Closed-form bounds for a benzenoid C₃₃H₁₉ radical of eight rings in the Hubbard model

The molecule is C₃₃H₁₉, with the SMILES [CH]1c2ccc3c(ccc4cc5ccc6ccccc6c5cc43)c2-c2cccc3cccc1c23. Its 33 carbons, numbered in that order, have one π orbital each, and the 40 bonds are 1–2–…–22, 23–24–…–33, 1–32, 2–23, 5–22, 6–23, 9–22, 11–20, 14–19, 24–33 and 28–33. The Hamiltonian is H = −t Σ hᵢⱼ + U Σ nᵢ↑nᵢ↓, where hᵢⱼ = Σσ (c†ᵢσ cⱼσ + h.c.) hops along a bond. Here t = 1 and U = 2, so energies are in units of t.

We bracket E₀, the lowest energy of this finite lattice model with 33 π electrons, from the bond graph and its spectrum. Working figures are rounded, while bounds come from interval arithmetic.

Bounds are rounded outwards (lower ones down, upper ones up), and working figures to the nearest. Gaps and percentages come from the printed bounds.

The graph is bipartite, with the 17 atoms 1, 3, 5, 7, 9, 11, 13, 15, 17, 19, 21, 23, 25, 27, 29, 31 and 33 on one sublattice and 16 on the other, so by Lieb's theorem the ground state has spin 1/2. Its adjacency matrix A has one zero eigenvalue, and the others are ±x, where y = x² solves y¹⁶ − 40y¹⁵ + 719y¹⁴ − … + 5738 = 0. So x = 2.5927, 2.4690, 2.2693, 1.9951, 1.7728, 1.7060, 1.5290, 1.4501, 1.3215, 1.2238, 1.0806, 1, 0.9242, 0.8242, 0.6295 and 0.4651. Dropping the repulsion gives E₀ ≥ −2Σx ≥ −46.506.

At half filling the repulsion equals Σ(nᵢ − 1)². Shared equally among each atom's bonds, it leaves 40 dimers, whose lowest states are singlets at w/2 − √(w²/4 + 4), with w the mean of 2/degree over the two ends.

degrees | bonds | w | energy ≥
2 and 2 | 10 | 1 | −1.5616
2 and 3 | 18 | 5/6 | −1.6263
3 and 3 | 12 | 2/3 | −1.6943

These add up to −65.2210, worse than dropping the repulsion. Give each atom all of its repulsion and half of each hop. Its d neighbours act as one orbital with hopping √d/2, so that star's lowest energy is 0.5 − √(0.25 + d). With 19 of degree 2 and 14 of degree 3, E₀ ≥ −19×1.0000 − 14×1.3028 = −37.2392.

Langer and Mattis's bound splits H − 16.5 by spin, into two copies of Tσ + 0.5Σsᵢ(nᵢσ − ½), where Tσ is one spin's hopping and sᵢ = 2nᵢ,−σ − 1 = ±1 is conserved. With s the diagonal matrix of those signs, each is at least −½tr√(A² + 0.25 − 0.5(As + sA)). Changing sign on one sublattice reverses only the last term, so by concavity it can be dropped:
E₀ ≥ 16.5 − tr√(A² + 0.25) ≈ 16.5 − 2(2.6405 + 2.5191 + 2.3237 + 2.0568 + 1.8420 + 1.7778 + 1.6087 + 1.5339 + 1.4129 + 1.3220 + 1.1907 + 1.1180 + 1.0508 + 0.9640 + 0.8039 + 0.6829) − 0.5 = −33.6954, and the certified bound is E₀ ≥ −33.696.

For upper bounds, let the two spins fill the negative levels of −A with opposite staggered potentials ±Δ. At Δ = 0.2, with ω = √(x² + Δ²), each eigenvalue ±x contributes −x²/ω to the hopping energy and Δ/ω to the total staggered moment.

x | eigenvalues | ω | x²/ω | Δ/ω
2.5927 | 2 | 2.600 | 2.585 | 0.077
2.4690 | 2 | 2.477 | 2.461 | 0.081
2.2693 | 2 | 2.278 | 2.261 | 0.088
1.9951 | 2 | 2.005 | 1.985 | 0.100
1.7728 | 2 | 1.784 | 1.762 | 0.112
1.7060 | 2 | 1.718 | 1.694 | 0.116
1.5290 | 2 | 1.542 | 1.516 | 0.130
1.4501 | 2 | 1.464 | 1.436 | 0.137
1.3215 | 2 | 1.337 | 1.306 | 0.150
1.2238 | 2 | 1.240 | 1.208 | 0.161
1.0806 | 2 | 1.099 | 1.063 | 0.182
1.0000 | 2 | 1.020 | 0.980 | 0.196
0.9242 | 2 | 0.946 | 0.903 | 0.211
0.8242 | 2 | 0.848 | 0.801 | 0.236
0.6295 | 2 | 0.661 | 0.600 | 0.303
0.4651 | 2 | 0.506 | 0.428 | 0.395
0.0000 | 1 | 0.200 | 0.000 | 1.000

The hopping energy is −45.978, and the moment per atom is m = 0.1924. Each atom's double occupancy is (1 − mᵢ²)/4, and uneven moments only lower the total, so this spin-density wave's repulsion is at most 16.5(1 − m²) ≈ 15.889, and E₀ ≤ −30.089. A self-consistent unrestricted determinant reaches −30.155, with |n↑ − n↓| = 0.40 (1), 0.33 (29, 31), 0.27 (27), 0.26 (25), 0.20 (30), 0.18 (3, 23), 0.17 (26), 0.15 (4, 32), 0.13 (2, 8, 10, 24, 28), 0.12 (5, 7, 21), 0.11 (33), 0.10 (6), 0.08 (12, 13), 0.07 (9, 22), 0.06 (11, 20), 0.05 (15, 18) and 0.04 (14, 16, 17, 19) on the atoms in brackets.

A product of singlets puts the six-electron ground state on the hexagons {2, 3, 4, 5, 6, 23}, {9, 10, 11, 20, 21, 22}, {14, 15, 16, 17, 18, 19} and {24, 25, 26, 27, 28, 33} (at most −5.4094 each) and the two-electron one on 1–32, 7–8, 12–13 and 30–31 (1 − √5 = −1.2361 each), and leaves one electron on atom 29. The other 12 bonds average to zero, so E₀ ≤ −26.581.

With the unrestricted determinant, −33.696 ≤ E₀ ≤ −30.155, a gap of 12% of that state's binding energy from separate atoms. Redoing the closed-form constructions at other U gives:

U | E₀ ≥ | ≤ spin-density wave | ≤ product of singlets | gap to the best of these
0.5 | −42.720 | −42.384 | −36.163 | 0.79%
1 | −39.347 | −38.264 | −32.650 | 2.8%
4 | −25.644 | −18.302 | −17.988 | 40%
8 | −16.718 | −9.758 | −10.080 | 66%
16 | −9.450 | −4.968 | −5.226 | 81%